O(4) quantum rotors on the chain

Each site of the infinite chain has a unit vector n with 4 components, whose squared angular momentum L² has levels l(l + 2). A site has 2 neighbours.
H = ½ Σ L_i² − 20 Σ_⟨ij⟩ n_i·n_j.
Bound the ground-state energy per site, e.

Bounds are rounded outwards (lower ones down, upper ones up). Gaps come from the printed bounds.

Write the coupling as −20n·γn, where the matrix γ has 1/2 on bonds. Then −1 ≤ γ ≤ 1, and dropping L² gives e ≥ −20. Next give each bond the share |γ_ij| of its ends' kinetic energy. Its ground state is rotation invariant, and there it is |γ_ij| times the pendulum L² − 40 cos θ, with cos θ = n_i·n_j, which is tridiagonal on the zonal harmonics C_l, since cos θ C_l = ((l + 2)C_(l+1) + l C_(l−1))/(2l + 2). Its off-diagonal entries are negative, so putting any positive numbers in place of the C_l bounds it by the least ratio of a row's value to its C_l. Successive ratios C_l/C_(l−1) = 0.697, 0.553, 0.442, 0.358, 0.301, 0.323, 1, 1, … give at least −27.94. The shares add up to ½ per site, so e ≥ −13.970.

Completing a square gives L_i² ≥ div F_i − F_i² for any tangent field F_i. For a matrix B = b(γ), let F_i be the part of (Bn)_i tangent to the sphere, and s = n_i·(Bn)_i. Then L_i² ≥ 3(B_ii − s) + s² − (Bn)_i², and s² − 3s ≥ −9/4. What is left of H is a quadratic form in unit vectors, which its extreme eigenvalue bounds, so
e ≥ (3/2) tr b − 9/8 − ½ max(b² + 40γ),
with the trace taken per site and the maximum over −1 ≤ γ ≤ 1. Closed walks give tr γ² = 2/2² = 1/2, tr γ⁴ = 6/2⁴ and tr γ⁶ = 20/2⁶, while tr γ = tr γ³ = tr γ⁵ = 0.
b = 4.89 − 4.09γ has tr b = 4.89 and b² + 40γ = 23.9121 − 0.0002γ + 16.7281γ² ≤ 40.641, so e ≥ −14.111.
b = 6.11 − 4.05γ − 1.47γ² has tr b = 5.375 and b² + 40γ = 37.3321 − 9.491γ − 1.5609γ² + 11.907γ³ + 2.1609γ⁴ ≤ 40.349, so e ≥ −13.237.
b = 6.34 − 3.15γ − 1.64γ² − 1.1γ³ has tr b = 5.52 and b² + 40γ = 40.1956 + 0.058γ − 10.8727γ² − 3.616γ³ + 9.6196γ⁴ + 3.608γ⁵ + 1.21γ⁶ ≤ 40.203, so e ≥ −12.947.
The spherical model's b = √(40 − 40γ) has tr b ≥ 5.6938 by Gauss quadrature, so e ≥ −12.585, which is the spin-wave energy less 9/8.

From above, independent rotors with |ψ|² = exp(κ cos θ) have ⟨cos θ⟩ = m(κ) = I₂(κ)/I₁(κ) and energy (3/8)κm − 20m². At κ = 12, m = 0.87785 and e ≤ −11.462. Let h = 40γn. The Jastrow state |ψ|² = exp(½β Σ n·h) has, by parts, the energy ((3/8)β − ½)⟨n·h⟩. Take β = 0.3. Its bonds are independent, so ⟨n·h⟩ = 40m(6) ≥ 30.509, and e ≤ −11.822. If |ψ|² is the distribution of the directions of correlated Gaussian vectors, the bound is only −10.644.

The table collects the lower bounds, by the degree of b. Gaps to −11.822 are relative to the best trial state's zero-point energy, −11.822 + 20 = 8.178.
method | e ≥ | gap | seconds
single bonds | −13.970 | 26% | –
degree 1 | −14.111 | 28% | 0.005
degree 2 | −13.237 | 17% | 0.007
degree 3 | −12.947 | 14% | 0.01
degree 5 | −12.741 | 11% | 0.02
degree 8 | −12.653 | 10% | 0.09
square root | −12.585 | 9.3% | 0.06
So −12.585 ≤ e ≤ −11.822. Second-order perturbation theory gives −(400)/12 ≈ −33.333, below the proved floor. Spin waves give −20 + 3/2 × 5.694 ≈ −11.46, above a trial state.

With N components, the coupling scaled as N(N − 1), and the better lower bound's gap relative to the size of the upper bound:
N | factor | e ≥ (bonds) | e ≥ (square root) | e ≤ | state | gap
2 | 1/6 | −2.454 | −2.297 | −2.103 | product | 9.2%
3 | 1/2 | −7.10 | −6.48 | −6.02 | Jastrow | 7.6%
5 | 5/3 | −23.05 | −20.64 | −19.47 | Jastrow | 6.0%
9 | 6 | −81.64 | −72.22 | −68.66 | Jastrow | 5.2%
16 | 20 | −269.90 | −237.15 | −228.26 | Gaussian | 3.9%
32 | 248/3 | −1110.00 | −971.05 | −952.69 | Gaussian | 1.9%